Free energy of the spin-½ Heisenberg antiferromagnet on the dice lattice with two types of bond at T = 5

The infinite dice lattice has sites A, B and C in each cell (x,y). With a bare letter meaning cell 0, the bonds of type 1 are the translates of A–B, A–B(−1,0), A–B(0,−1), B–C and B–C(−1,0); those of type 2 are the translates of B–C(0,−1). Each site has Pauli matrices σ = (X, Y, Z), and H is the sum of σᵢ·σⱼ over bonds of type 1 and (1/4) σᵢ·σⱼ over bonds of type 2. Bound f = −T ln tr e^(−H/T) per site.

Bounds are rounded outwards (lower ones down, upper ones up). Gaps and their scale Δ come from the printed numbers, and Δ is rounded up.

Cover the lattice with copies of a tile of N sites. The product of their Gibbs states gives Nf ≤ −T ln tr e^(−H_tile/T) + ⟨cut bonds⟩ (Gibbs–Bogoliubov). For a lower bound, put bonds related by H's symmetries in one class, and divide each coupling in the tile by the share of its class that the tiles keep. H is then the mean of that tiling's symmetric images, and as f is concave in H, Nf is at least the scaled tile's free energy.

The tile 1 = A, 2 = B, 3 = C has these levels.
total spin 1/2: −4, 0
total spin 3/2: 2
The trace is 2e^(4/5) + 2 + 4e^(−2/5) ≈ 9.132, and the cut bonds average zero, so f ≤ −3.6863. It lacks a class of bond, and so gives no lower bound.

The tile 1 = B, 2 = C, 3 = A(1,0), 4 = B(1,0), 5 = C(1,0), 6 = A(0,1), repeated by (2,0) and (0,1), has these levels.
total spin 0: −4 − 2√5, −6 (×2), −4 + 2√5, 2
total spin 1: the characteristic polynomial has the factor E⁴ + 12E³ + 8E² − 144E − 112, and the levels are −9.805, −2 − 2√2, −4.596, −2 (×2), −0.781, −2 + 2√2, 2, 3.182
total spin 2: −2√3, 2 − 2√2, 2, 2√3, 2 + 2√2
total spin 3: 6
With them unrounded, the trace is 3e^(1.96) + e^(1.69) + 2e^(6/5) + 3e^(0.97) + 3e^(0.92) + … ≈ 94.746, so f ≤ −3.7926.

These are the bounds from the tiles found to keep the most squared coupling, with times that leave out that search.
N | bonds kept | f ≥ | f ≤ | time
3 | 2 of 6 | – | −3.6863 | <0.01 s
6 | 6 of 12 | – | −3.7926 | <0.01 s
9 | 11 of 18 | −4.2886 | −3.8268 | 0.05 s
12 | 16 of 24 | −4.2498 | −3.8459 | 3 s

Now order the sites by y, then x, then letter. Give each a shield, a few earlier sites, and let h be its bonds to earlier sites. By strong subadditivity, f is at least the mean over sites of ⟨h⟩ − T[S(site and shield) − S(shield)]. Each term alone is at least −T ln λmax(R), where R is e^(−h/T) traced over the site.
A has the earlier neighbours B(−1,0), B(0,−1), and R has eigenvalues 2.000, 2.377 (×3). Its shield then grows by C(−1,0), C(0,−1), B(1,−1), C(1,−1).
B has the earlier neighbours A, C(−1,0), C(0,−1), and R has eigenvalues 2.008 (×2), 2.294 (×2), 2.432 (×4). Its shield then grows by B(1,−1), C(1,−1), B(2,−1).
C has the earlier neighbour B, and R = 2.139. Its shield then grows by C(1,−1), B(2,−1), B(1,−1), C(2,−1), B(3,−1).
So −(5/3) ln(2.377 × 2.432 × 2.139) gives f ≥ −4.20. The Markov entropy decomposition instead minimizes that mean over density matrices that agree wherever their images under H's symmetries overlap, with shields grown to k sites. Its gap to the best tiling's f ≤ −3.8459 is given relative to Δ = 0.565, the most that the best lower bound lets f lie below −T ln 2.
k | unknown averages | f ≥ | gap/Δ | time
1 | 12 | −4.1749 | 58% | 0.2 s
2 | 13 | −4.1594 | 55% | 0.2 s
3 | 24 | −4.1089 | 47% | 0.2 s
4 | 70 | −4.0361 | 34% | 0.4 s
5 | 264 | −4.0310 | 33% | 1 s
6 | 955 | −4.0306 | 33% | 12 s

These are some uncertified averages in the density matrices that attain those bounds, with a dash where none of them holds the sites.
average | k = 1 | k = 2 | k = 6
⟨XX⟩ on A, B | −0.284 | −0.284 | −0.233
⟨XX⟩ on A, B(0,−1) | −0.286 | −0.286 | −0.223
⟨XX⟩ on B, C | −0.270 | −0.270 | −0.233
⟨XX⟩ on B, C(0,−1) | −0.175 | −0.075 | −0.065
⟨ZZ⟩ on B(−1,0), B(0,−1) | 0.333 | 0.333 | 0.051
⟨ZZ⟩ on A, C(−1,0) | 0.333 | 0.327 | 0.077
⟨ZZ⟩ on A, C(0,−1) | 0.283 | 0.108 | 0.052
⟨ZZ⟩ on C(−1,0), C(0,−1) | 0.292 | 0.033 | 0.016
⟨ZZ⟩ on B, C(1,−1) | – | −0.086 | −0.022

For comparison, the high-temperature series −T ln 2 − (81/32)T⁻¹ − (107/64)T⁻² + (3819/1024)T⁻³ is no bound. It is set beside the bounds on f here.
T | k = 4 ≥ | tiles ≤ | series
20 | −13.994 | −13.953 | −13.993
10 | −7.202 | −7.117 | −7.198
5 | −4.037 | −3.845 | −4.009
5/2 | −2.911 | −2.461 | −2.774
5/4 | −2.833 | −2.014 | −2.052